An angle-dependent inverse-square term in two dimensions

(a) In polar coordinates in two dimensions, let K = −∇² + 16r² + V(θ)/r² with V = 3 − (1/2) cos θ + (1/20) cos 3θ (ħ²/2m = 1). Decide whether K is bounded below, and if so enclose its lowest energy E₀.
(b) As in (a), with V = 3 − cos θ + (1/20) cos 3θ.
(c) As in (a), with V = 4 − 2 cos θ + (1/20) cos 3θ.

Bounds are rounded outwards (lower ones down, upper ones up). Gaps and percentages come from the rounded numbers as printed.

(a) Let Λ be the lowest level of the angular operator H = −d²/dθ² + V. The radial problem has Λ/r², so by Hardy's inequality K is bounded below if Λ > 0, and not if Λ < 0. The ground state of H has no node, so work among states even in θ. With c = cos θ ∈ [−1, 1], V = c³/5 − 13c/20 + 3.

For real W(θ), integrating ‖ψ′ + Wψ‖² by parts gives H = A†A + U, with A = d/dθ + W and U = V + W′ − W². As A†A ≥ 0, Λ ≥ inf U, and a number lies under U if the difference can be written with no negative term. With W = (kc² + bc + a) sin θ, U = k²c⁶ + 2bkc⁵ + (2ak + b² − k²)c⁴ + (2ab − 2bk + 3k + 1/5)c³ + (a² − 2ak − b² + 2b)c² + (−2ab + a − 2k − 13/20)c − a² − b + 3, and inf U is largest near a = 0.478, b = −0.115 and k = −0.0281. For W = (−3c²/100 − 23c/200 + 12/25) sin θ,
  W′ = −9c³/100 − 23c²/100 + 27c/50 + 23/200 and W² = −9c⁶/10000 − 69c⁵/10000 + 659c⁴/40000 + 1173c³/10000 − 9839c²/40000 − 69c/625 + 144/625
  U = 9c⁶/10000 + 69c⁵/10000 − 659c⁴/40000 − 73c³/10000 + 639c²/40000 + c/2500 + 14423/5000
  U − 721/250 = c²(1 − c)[(c + 1)[(1 − c)(9c/10000 + 39/5000) + 311/40000] + 1/2500] + (c/2500 + 3/5000) ≥ 0
so Λ ≥ 721/250 = 2.884.

Take ψ = 1 + 7c/15 + c²/20, so that ψ′ = (−c/10 − 7/15) sin θ. Averaging over the normalized measure, ⟨cⁿ⁺²⟩/⟨cⁿ⟩ = (n + 1)/(n + 2) and odd moments vanish, so ⟨c²⟩ = 1/2, ⟨c⁴⟩ = 3/8 and ⟨c⁶⟩ = 5/16. Then
  norm = ⟨c⁴/400 + 7c³/150 + 143c²/450 + 14c/15 + 1⟩ = 3/3200 + 143/900 + 1 = 33403/28800
  kinetic = ⟨−c⁴/100 − 7c³/75 − 187c²/900 + 7c/75 + 49/225⟩ = −3/800 − 187/1800 + 49/225 = 793/7200
  potential = ⟨c⁷/2000 + 7c⁶/750 + 4459c⁵/72000 + 983c⁴/6000 + 1201c³/9000 + 26c²/75 + 43c/20 + 3⟩ = 7/2400 + 983/16000 + 13/75 + 3 = 51803/16000
and Λ ≤ (793/7200 + 51803/16000)/(33403/28800) < 2.8865.

So K is bounded below. Its Friedrichs extension has E₀ = 8(1 + √Λ), which increases with Λ: E₀ ≥ 8(1 + √(721/250)) = 8 + 4√7210/25 > 21.5858 and E₀ ≤ 8(1 + √(482087/167015)) < 21.5918.

So 21.5858 ≤ E₀ ≤ 21.5918, a gap of 0.028% of E₀ itself. Numerically (uncertified) E₀ ≈ 21.59150. On the same scale the lower bound misses it by 0.026%, and the upper by 0.0014%.

(b) With c = cos θ ∈ [−1, 1], V = c³/5 − 23c/20 + 3.

With W = a sin θ, U = c³/5 + a²c² + (a − 23/20)c + 3 − a², and inf U is largest near a = 0.537. For W = (1/2) sin θ,
  W′ = c/2 and W² = 1/4 − c²/4
  U = c³/5 + c²/4 − 13c/20 + 11/4
  U − 99/40 = c³/5 + c²/4 − 13c/20 + 11/40 = (c − 3/4)²(c/5 + 151/320) + (5/64)(c − 7/20)² ≥ 0
so Λ ≥ 99/40 > 2.47.

Take ψ = 1 + 2c/3, so that ψ′ = −(2/3) sin θ. Averaging over the normalized measure, ⟨cⁿ⁺²⟩/⟨cⁿ⟩ = (n + 1)/(n + 2) and odd moments vanish, so ⟨c²⟩ = 1/2 and ⟨c⁴⟩ = 3/8. Then
  norm = ⟨4c²/9 + 4c/3 + 1⟩ = 2/9 + 1 = 11/9
  kinetic = ⟨−4c²/9 + 4/9⟩ = −2/9 + 4/9 = 2/9
  potential = ⟨4c⁵/45 + 4c⁴/15 − 14c³/45 − c²/5 + 57c/20 + 3⟩ = 1/10 − 1/10 + 3 = 3
and Λ ≤ (2/9 + 3)/(11/9) = 29/11 < 2.64.

So K is bounded below. Its Friedrichs extension has E₀ = 8(1 + √Λ), which increases with Λ: E₀ ≥ 8(1 + √(99/40)) = 8 + 6√110/5 > 20.58 and E₀ ≤ 8(1 + √(29/11)) = 8 + 8√319/11 < 20.99.

So 20.58 ≤ E₀ ≤ 20.99, a gap of 2.0% of E₀ itself. Numerically (uncertified) E₀ ≈ 20.956. On the same scale the lower bound misses it by 1.8%, and the upper by 0.16%.

(c) With c = cos θ ∈ [−1, 1], V = c³/5 − 43c/20 + 4.

With W = (bc + a) sin θ, U = b²c⁴ + (2ab + 1/5)c³ + (a² − b² + 2b)c² + (−2ab + a − 43/20)c − a² − b + 4, and inf U is largest near a = 1.16 and b = −0.295. For W = (57/50 − 7c/25) sin θ,
  W′ = −14c²/25 + 57c/50 + 7/25 and W² = −49c⁴/625 + 399c³/625 − 3053c²/2500 − 399c/625 + 3249/2500
  U = 49c⁴/625 − 274c³/625 + 1653c²/2500 − 929c/2500 + 7451/2500
  U − 291/100 = (1 − c)(c − 1/2)²(176/625 − 49c/625) ≥ 0
so Λ ≥ 291/100 = 2.91.

Take ψ = 1 + 4c/3 + c²/2, so that ψ′ = (−c − 4/3) sin θ. Averaging over the normalized measure, ⟨cⁿ⁺²⟩/⟨cⁿ⟩ = (n + 1)/(n + 2) and odd moments vanish, so ⟨c²⟩ = 1/2, ⟨c⁴⟩ = 3/8 and ⟨c⁶⟩ = 5/16. Then
  norm = ⟨c⁴/4 + 4c³/3 + 25c²/9 + 8c/3 + 1⟩ = 3/32 + 25/18 + 1 = 715/288
  kinetic = ⟨−c⁴ − 8c³/3 − 7c²/9 + 8c/3 + 16/9⟩ = −3/8 − 7/18 + 16/9 = 73/72
  potential = ⟨c⁷/20 + 4c⁶/15 + 13c⁵/720 − 4c⁴/3 − 79c³/180 + 242c²/45 + 511c/60 + 4⟩ = 1/12 − 1/2 + 121/45 + 4 = 1129/180
and Λ ≤ (73/72 + 1129/180)/(715/288) = 10492/3575 < 2.9349.

So K is bounded below. Its Friedrichs extension has E₀ = 8(1 + √Λ), which increases with Λ: E₀ ≥ 8(1 + √(291/100)) = 8 + 4√291/5 > 21.6469 and E₀ ≤ 8(1 + √(10492/3575)) < 21.7051.

So 21.6469 ≤ E₀ ≤ 21.7051, a gap of 0.27% of E₀ itself. Numerically (uncertified) E₀ ≈ 21.70316. On the same scale the lower bound misses it by 0.26%, and the upper by 0.0089%.